Boundary terms in a cluster bound for the Hubbard model with correlated hopping on the honeycomb bilayer at n = 1

Spin-½ electrons move on an infinite two-dimensional lattice with sites A, B, C and D in each cell. Each cell's bonds, with the far end's cell offset in brackets, are of two types:
  α: A–B, C–D, B–A(1,0), D–C(1,0), B–A(0,1), D–C(0,1)
  β (between the layers): A–C, B–D
Each site has four bonds.

  H = Σ_bonds [−t T_ij + κ(X_ij + X_ji)] + Σ_sites U d_i,

with T_ij = Σ_σ (c†_iσ c_jσ + h.c.), n_i = n_i↑ + n_i↓, d_i = n_i↑ n_i↓ and X_ij = Σ_σ (c†_iσ c_jσ + h.c.) n_i,−σ. Here t = 1, κ = 0.8 and U = 5. There is n = 1 electron per site, and e is the ground-state energy per site.

Take the cluster A00 B00 D00 A01 A10, with sites numbered 1 to 5 in that order. Sites are named by position, so B10 is site B of cell (1,0). Which equalities between the means of equivalent operators raise its lower bound on e most, starting from equal weights?

Bounds are rounded outwards (lower ones down, upper ones up). Gaps and percentages come from the printed numbers.

Averaging a ground state over the lattice's symmetries keeps its energy and gives equivalent terms equal means. All sites are equivalent. So if a cluster operator h has the same total coefficient, for each type of term, as one cell of H − μ Σ n_i, then 4e − 4μ = ⟨h⟩, which is at least the lowest level λ of h over all sectors of particle number and Sᶻ. Each bound has its own best μ, and a cluster's means refer to a mixture of the lowest states of h with the right density. The cluster has the bonds α 12 24 25, β 23. Equal weights give
  h = −2(T_12 + T_23 + T_24 + T_25) + 4(d_1 + d_2 + d_3 + d_4 + d_5) + 1.6(X_12 + X_21 + X_23 + X_24 + X_25 + X_32 + X_42 + X_52) − μ[0.8(n_1 + n_2 + n_3 + n_4 + n_5)],
and e ≥ −0.3266 at μ ≈ 3.48. The largest sector has 100 states. Some of the means that should agree are (uncertified)
  d_1 0.070, d_2 0.238, d_3 0.070;
  n_1 1.003, n_2 0.987, n_3 1.003.

Upper bounds come from trial states. Uncorrelated sites, filled at random so as to minimize just the on-site terms, have energy 0. A Hartree–Fock state (local spins up to 0.49, hardly any net spin) gives e ≤ −0.0317. Separate strips holding 7/8 of the bonds, in matrix-product states of bond dimension 120, give e ≤ −0.0333. A gap is the distance from a lower bound to −0.0333, relative to the energy 0.0333 gained over the uncorrelated sites.

If operators F and G are equivalent in the lattice, a multiple of F − G may be added to h, and the best one forces ⟨F⟩ = ⟨G⟩. Below, operators are averaged over the permutations generated by (4 5) and (1 4). For the five types of operator whose means disagree most, among simple ones on up to three orbitals, imposing just the most violated relation gives
  n_1 d_2 − n_2 d_1, with mean 0.171: e ≥ −0.2824;
  n_3 d_2 − n_2 d_3, with mean 0.171: e ≥ −0.3041;
  d_2 − d_1, with mean 0.168: e ≥ −0.2872;
  n_3 − n_2, with mean 0.016: e ≥ −0.3264;
  X_32 − X_23, with mean 0.014: e ≥ −0.3265.
Each step below makes such trials and keeps the best, reoptimizing all coefficients. An arrow is a translation, and ~ another symmetry.
step | F | G | their sites | ⟨F⟩, ⟨G⟩ before | both after | lower bound | its rise as a share of the starting gap
1 | n_1 d_2 | n_2 d_1 | A00 B00 ~ B00 A00 | 0.237, 0.066 | 0.112 | −0.2824 | 15%
2 | n_1 | n_2 | A00 ~ B00 | 1.054, 0.854 | 1.001 | −0.2037 | 27%
3 | d_2 | d_3 | B00 ~ D00 | 0.130, 0.044 | 0.111 | −0.1942 | 3.2%
4 | n_3 | n_1 | D00 ~ A00 | 1.063, 0.984 | 1.000 | −0.1808 | 4.6%
5 | d_2 | d_1 | B00 ~ A00 | 0.110, 0.102 | 0.104 | −0.1757 | 1.7%
6 | X_21 | X_12 | B00 A00 ~ A00 B00 | −0.103, −0.107 | −0.106 | −0.1755 | 0.1%
7 | X_23 | X_32 | B00 D00 ~ D00 B00 | −0.101, −0.110 | −0.106 | −0.1755 | 0%

Step 1 brings in operators that h did not contain. Rounded to three decimals, the final certificate, at μ = 3.285, adds to h
  2.178(n_1 d_2 − n_2 d_1) + 4.826(n_1 − n_2) + 1.906(d_2 − d_3) + 1.211(n_3 − n_1) + 3.541(d_2 − d_1) + 0.241(X_21 − X_12) + 0.031(X_23 − X_32).
With 0, 1, 2, … electrons the lowest levels are about 0.00, −9.45, −11.75, −12.80, −13.842, −13.43, −13.842, −13.38, −12.93, −11.67, −6.28. The proved minimum gives e ≥ [−13.8420 + 3.285 × 4]/4 = −0.1755.

Optimizing the weights of H's terms imposes 6 relations and gives −0.1756. Whole families add to that:
family | more relations | lower bound | share of that gap closed
+ n_i d_j | 3 | −0.1755 | 0.1%
+ the families on up to two orbitals together | 4 | −0.1755 | 0.1%
The single family's largest mismatch at the optimized weights is n_1 d_2 0.1010 against n_2 d_1 0.1007.
The family X_ij, with one relation, gains next to nothing alone and has no row. The last row took 0.1 s from a warm start, and the seven chosen relations reach 100% of its gain over their starting point.

The gap 0.1422 of the best bound splits among the terms of H by the difference of their uncertified means:
term | coefficient per site | mean in the bound | in the best trial state | part of the gap
d_i | 5 | 0.1040 | 0.0067 | −0.487
T_ij on α bonds | −1.5 | 0.1783 | 0.1462 | 0.048
X_ij on α bonds | 2.4 | −0.1059 | 0.0725 | 0.428
T_ij on β bonds | −0.5 | 0.1783 | 0.2171 | −0.019
X_ij on β bonds | 0.8 | −0.1059 | 0.1090 | 0.172

Result: −0.1755 ≤ e ≤ −0.0333, a gap of 427%. The lower bound comes from step 7, as worked above. The best mean-field energy found, −0.0317, is too high by 0.0016 to 0.1438.